Is there a gap in a qutrit chain with the moves 01 ↔ 10, 11 ↔ 20 and 12 ↔ 21?

Each site of an infinite chain has the states |0⟩, |1⟩, |2⟩, and H = Σhᵢ, where hᵢ acts on 2 consecutive sites as 3P₁ + P₂ + P₃, with orthogonal projectors on
P₁: |01⟩ − 3|10⟩
P₂: |11⟩ + |20⟩
P₃: |12⟩ − 3|21⟩
Bound Δ, the infimum of the positive spectrum over all finite defects and domain walls between zero-energy states.

All bounds are rounded outwards (lower ones down, upper ones up). The percentage width comes from the printed bounds.

The moves conserve the count N(1) + 2N(2). Up to period 3, the repeating patterns on which no term acts are 0 and 2.

Upper bounds. H maps a finite defect in such patterns only to other shapes and positions of it, and any positive level among these is at least Δ (z is the Bloch phase per step, tried at ±1). A search of hundreds of defects for low levels gave these examples:
- …000 1 000… only hops, in steps of 1. On it 10H = 30 − 9z − 9z⁻¹. At z = 1 this is 6/5.
- …222 1 222… only hops, in steps of 1. On it 10H = 10 − 3z − 3z⁻¹. At z = 1 this is 2/5.
- …000 100220 222… reaches more than 1000 shapes. Keeping 3, 10, 40, 200, 1000 of them, always adding the narrowest neighbour (widths up to 6, 6, 6, 8, 12), and minimizing ⟨H²⟩/⟨H⟩, which ignores zero modes, gives Δ ≤ 1.17, 0.773, 0.301, 0.212, 0.211.

On 3 sites, h₁+h₂ splits the strings on which it acts into connected classes:
001 010 100: [[3,−9,0], [−9,30,−9], [0,−9,27]]/10, eigenvalues 0, 21/10, 39/10
011 020 101 110 200: [[8,5,−9,0,0], [5,5,0,0,0], [−9,0,30,−9,0], [0,0,−9,32,5], [0,0,0,5,5]]/10, characteristic polynomial x(400x⁴ − 3200x³ + 7876x² − 6552x + 1557), eigenvalues 0, 0.401, 0.929, 2.51, 4.16
012 021 102: [[4,−3,−9], [−3,9,0], [−9,0,27]]/10, characteristic polynomial x(100x² − 400x + 297), eigenvalues 0, (20 − √103)/10, (20 + √103)/10
111 120 201 210: [[10,5,5,0], [5,6,0,−3], [5,0,8,−9], [0,−3,−9,36]]/10, characteristic polynomial x(25x³ − 150x² + 228x − 91), eigenvalues 0, 0.639, 1.46, 3.90
112 121 202 211 220: [[6,−3,5,0,0], [−3,10,0,−3,0], [5,0,5,0,0], [0,−3,0,14,5], [0,0,0,5,5]]/10, characteristic polynomial x(400x⁴ − 1600x³ + 2164x² − 1128x + 173), eigenvalues 0, 0.259, 0.798, 1.20, 1.74
122 212 221: [[1,−3,0], [−3,10,−3], [0,−3,9]]/10, eigenvalues 0, 7/10, 13/10

A short certificate, checked exactly, is M = 0.25{h₁,h₂} + 0.47{h₂,h₃} + 0.28{h₃,h₄} + 0.5{h₁,h₃} + 0.5{h₂,h₄} + {h₁,h₄} + ΣᵢΣ_P aᵢ(P) g(P) Pᵢ ≥ 0, where h = Σg(P) P:
projector | g | a₁, a₂, a₃, a₄ | g − Σa
P₁ | 3 | 0.2, 1, 1.25, 0.48 | 0.07
P₂ | 1 | 0.14, 0.29, 0.33, 0.17 | 0.07
P₃ | 1 | 0.14, 0.39, 0.33, 0.07 | 0.07
The anticommutators have total weight 1 at each distance up to 3, as in H², and farther terms commute and have products ≥ 0. So the translates of M add up to at most H² − 0.07H, and Δ ≥ 0.07.

Lower bounds. Let εₘ be the least nonzero level of m consecutive terms with open ends. Terms more than 1 apart commute, so their products are ≥ 0, and ‖h‖ ≤ 3. Squaring the block and adding its translates, as Knabe did, then gives Δ ≥ (mεₘ − 3)/(m − 1), which no length below makes positive. More flexibly, a semidefinite program makes Σᵢⱼhᵢhⱼ/(m − |i − j|) − γΣhᵢ/m + Y⊗1 − 1⊗Y ≥ 0 on the block, where Y acts on the excited states of m − 1 terms, within each class of strings that they connect. Over all translates Y cancels and only distant products are missing, so H² ≥ γH and Δ ≥ γ.
m | largest matrix | εₘ ≥ | in the class of | unknowns in Y | γ | seconds
2 | 5 | 0.2590 | 112 | 3 | fails (≈ −0.49) | 0.02
3 | 12 | 0.2065 | 1112 | 35 | 0.123 | 0.07
4 | 30 | 0.1949 | 11112 | 300 | 0.159 | 0.2
5 | 76 | 0.1846 | 111112 | 2394 | 0.160 | 5
6 | 196 | 0.1792 | 1111112 | – | not run | 0.2

What mattered at m = 4. Each version of that inequality is limited by a worst block state (uncertified), whose products at distance 0, 1, … add up to about the best γ, in units of its energy. With Y = 0 it has 30, 33, 28, 9% of its energy on successive terms, whereas Y forces equal shares.
version | % of its energy in the leading parts of h | products by distance | γ
Y = 0 | P₂: 55, P₁: 44, P₃: 1 | 1.889, −2.100, 0.108, 0.003 | none
no products beyond distance 1 | P₃: 51, P₂: 40, P₁: 9 | 1.1824, −1.1675 | 0.0148
full | P₃: 70, P₂: 30, the rest: <1 | 1.005, −0.910, 0.064, 0.001 | 0.159

So 0.160 ≤ Δ ≤ 0.211, a width of 24% of the upper bound.